The best order of 8 unequal inverse-square repellers in a linear harmonic trap

8 classical particles move on the x axis: 2 of kind A (charge q = 1, trap energy 0.5x²), 3 of kind B (charge q = 1, trap energy 2x²), 1 of kind C (charge q = 2, trap energy 0.5x²) and 2 of kind D (charge q = 3, trap energy 1.5x²). A pair at distance r adds qq′/r². Find the order in the ground state, and enclose its energy E₀.

Bounds, including the cost of other orders, are rounded outwards (lower ones down, upper ones up), and the closest rival's energy down and its slack up. Percentages come from the printed bounds.

Clusters first. Write each trap energy as kx²/2. The k total 21, so Lagrange's identity bounds the trap energy below by Σ_pairs kk′r²/42, and each pair can be minimized alone.
pair | number | energy | best r | minimum
AA | 1 | (1/42)r² + 1/r² | 2.546 | 0.3086
AB | 6 | (2/21)r² + 1/r² | 1.8 | 0.6172
AC | 2 | (1/42)r² + 2/r² | 3.027 | 0.4364
AD | 4 | (1/14)r² + 3/r² | 2.546 | 0.9258
BB | 3 | (8/21)r² + 1/r² | 1.273 | 1.2344
BC | 3 | (2/21)r² + 2/r² | 2.141 | 0.8729
BD | 6 | (2/7)r² + 3/r² | 1.8 | 1.8516
CD | 2 | (1/14)r² + 6/r² | 3.027 | 1.3093
DD | 1 | (3/14)r² + 9/r² | 2.546 | 2.7775
So E₀ ≥ 31.41. The sum of a triple's three such pair energies has the minimum (certified as below) ABA 1.604 (×3), AAC 1.394 (×1), ADA 2.440 (×2), ABB 2.727 (×6), ABC 1.974 (×6), ABD 3.546 (×12), ADC 2.963 (×4), ADD 5.351 (×2), BBB 4.536 (×1), BBC 3.243 (×3), BBD 5.618 (×6), CBD 4.150 (×6), DBD 6.866 (×3), CDD 6.136 (×1). Each pair lies in 6 triples, and dividing the total by 6 gives E₀ ≥ 34.00. The 70 clusters of 4, divided by 15, give 37.49. The 56 clusters of 5, divided by 20, give 40.72.

In a fixed order each pair energy is convex in x′ − x, so it lies above its tangent at trial positions, a constant force 2qq′/r³. The particles then decouple. With G the net force on one from the others, minimizing kx²/2 − Gx gives E ≥ E_trial − Σ (kx − G)²/(2k) for that whole order. Take ADBBBDAC at −3.116, −1.818, −0.802, −0.158, 0.476, 1.423, 2.527, 3.713. For each later particle, a row gives the distance, the pair energy and the force on that particle.
A₁ | 1.298, 1.780623, 2.7436 | 2.314, 0.186755, 0.1614 | 2.958, 0.114289, 0.0773 | 3.592, 0.077505, 0.0432 | 4.539, 0.145613, 0.0642 | 5.643, 0.031404, 0.0111 | 6.829, 0.042886, 0.0126
D₂ | 1.016, 2.906256, 5.721 | 1.66, 1.088692, 1.3117 | 2.294, 0.570078, 0.497 | 3.241, 0.85681, 0.5287 | 4.345, 0.158907, 0.0731 | 5.531, 0.19613, 0.0709
B₃ | 0.644, 2.411172, 7.4881 | 1.278, 0.612263, 0.9582 | 2.225, 0.605984, 0.5447 | 3.329, 0.090234, 0.0542 | 4.515, 0.09811, 0.0435
B₄ | 0.634, 2.487834, 7.8481 | 1.581, 1.200211, 1.5183 | 2.685, 0.138711, 0.1033 | 3.871, 0.13347, 0.069
B₅ | 0.947, 3.345194, 7.0648 | 2.051, 0.237722, 0.2318 | 3.237, 0.190873, 0.1179
D₆ | 1.104, 2.461405, 4.4591 | 2.29, 1.144143, 0.9993
A₇ | 1.186, 1.421872, 2.3978
particle | G | kx | slack
A₁ | −3.1134 | −3.116 | 3.4×10⁻⁶
D₂ | −5.4588 | −5.454 | 3.8×10⁻⁶
B₃ | −3.2063 | −3.208 | 3.6×10⁻⁷
B₄ | −0.6616 | −0.632 | 0.00011
B₅ | 1.932 | 1.904 | 9.8×10⁻⁵
D₆ | 4.2623 | 4.269 | 7.5×10⁻⁶
A₇ | 2.5348 | 2.527 | 3.0×10⁻⁵
C₈ | 3.711 | 3.713 | 2.0×10⁻⁶
The rows' pair energies sum to 2.379075 + 5.776873 + 3.817763 + 3.960226 + 3.773789 + 3.605548 + 1.421872, and the trap adds 24.725345. The minimum for ADBBBDAC is therefore in [49.46023, 49.46050].

trial for ADBBBDAC | lower | upper | gap/E₀
equal spacing 1 from −3.2, matched to the equilibrium | 22 | 55 | 67%
equilibrium rounded to 0.1 | 45.5 | 49.7 | 8.5%
equilibrium rounded to 0.01 | 49.408 | 49.463 | 0.11%
equilibrium rounded to 0.001 | 49.46023 | 49.46050 | 0.00055%
Measured from the final upper bound, the cluster bounds leave 36%, 31%, 24% and 18%.

The closest rival, AADBBBDC, taken at −3.47, −2.546, −1.453, −0.504, 0.131, 0.775, 1.788, 3.401, has the unbalanced forces 0.004, −0.0003, −0.021, 0.015, 0.022, −0.026, 0.009, −0.003, so it can't go below its energy less its slack, 49.5007 − 0.0003 = 49.5004. Certifying all 840 orders (up to reflection) at their equilibria, in interval arithmetic, took 1.6 s. The table has the lowest 14 and the highest two.
rank | order | spacings | E, at least
1 | ADBBBDAC | 1.30, 1.02, 0.64, 0.63, 0.95, 1.10, 1.19 | 49.46048
2 | AADBBBDC | 0.92, 1.09, 0.95, 0.64, 0.64, 1.01, 1.61 | 49.5006
3 | ADABBBDC | 1.26, 0.96, 0.67, 0.62, 0.64, 1.01, 1.61 | 50.71
4 | ADBBBADC | 1.29, 1.01, 0.64, 0.62, 0.67, 0.96, 1.57 | 50.80
5 | CADBBBAD | 1.18, 1.10, 0.94, 0.63, 0.63, 0.72, 1.04 | 51.09
6 | ACDBBBDA | 1.08, 1.32, 0.94, 0.63, 0.64, 1.02, 1.30 | 51.22
7 | CAABBBDD | 1.16, 0.79, 0.74, 0.64, 0.63, 0.92, 1.38 | 51.62
8 | ADDBBBAC | 1.26, 1.29, 0.88, 0.62, 0.66, 0.85, 1.20 | 52.00
9 | CAADBBBD | 1.14, 0.78, 0.98, 0.90, 0.63, 0.65, 1.11 | 52.04
10 | ADBABBDC | 1.28, 0.99, 0.62, 0.61, 0.63, 1.00, 1.60 | 52.13
11 | ADBBABDC | 1.29, 1.00, 0.63, 0.61, 0.62, 0.99, 1.59 | 52.16
12 | ADBBDBAC | 1.29, 1.01, 0.64, 0.86, 0.88, 0.85, 1.19 | 52.39
13 | AABBBDDC | 0.95, 0.84, 0.66, 0.62, 0.88, 1.29, 1.58 | 52.43
14 | CDABBBAD | 1.57, 0.96, 0.67, 0.62, 0.63, 0.71, 1.03 | 52.45
839 | BBACADDB | 0.64, 0.55, 0.67, 0.69, 0.79, 1.09, 0.84 | 84.83
840 | BBAACDDB | 0.64, 0.54, 0.55, 0.68, 0.94, 1.09, 0.84 | 85.32
The first equilibrium's energy is at most 49.46049. So 49.46048 ≤ E₀ ≤ 49.46049, and the ground state is ADBBBDAC. Any inequivalent order costs at least 0.040 more, about 0.081% of E₀.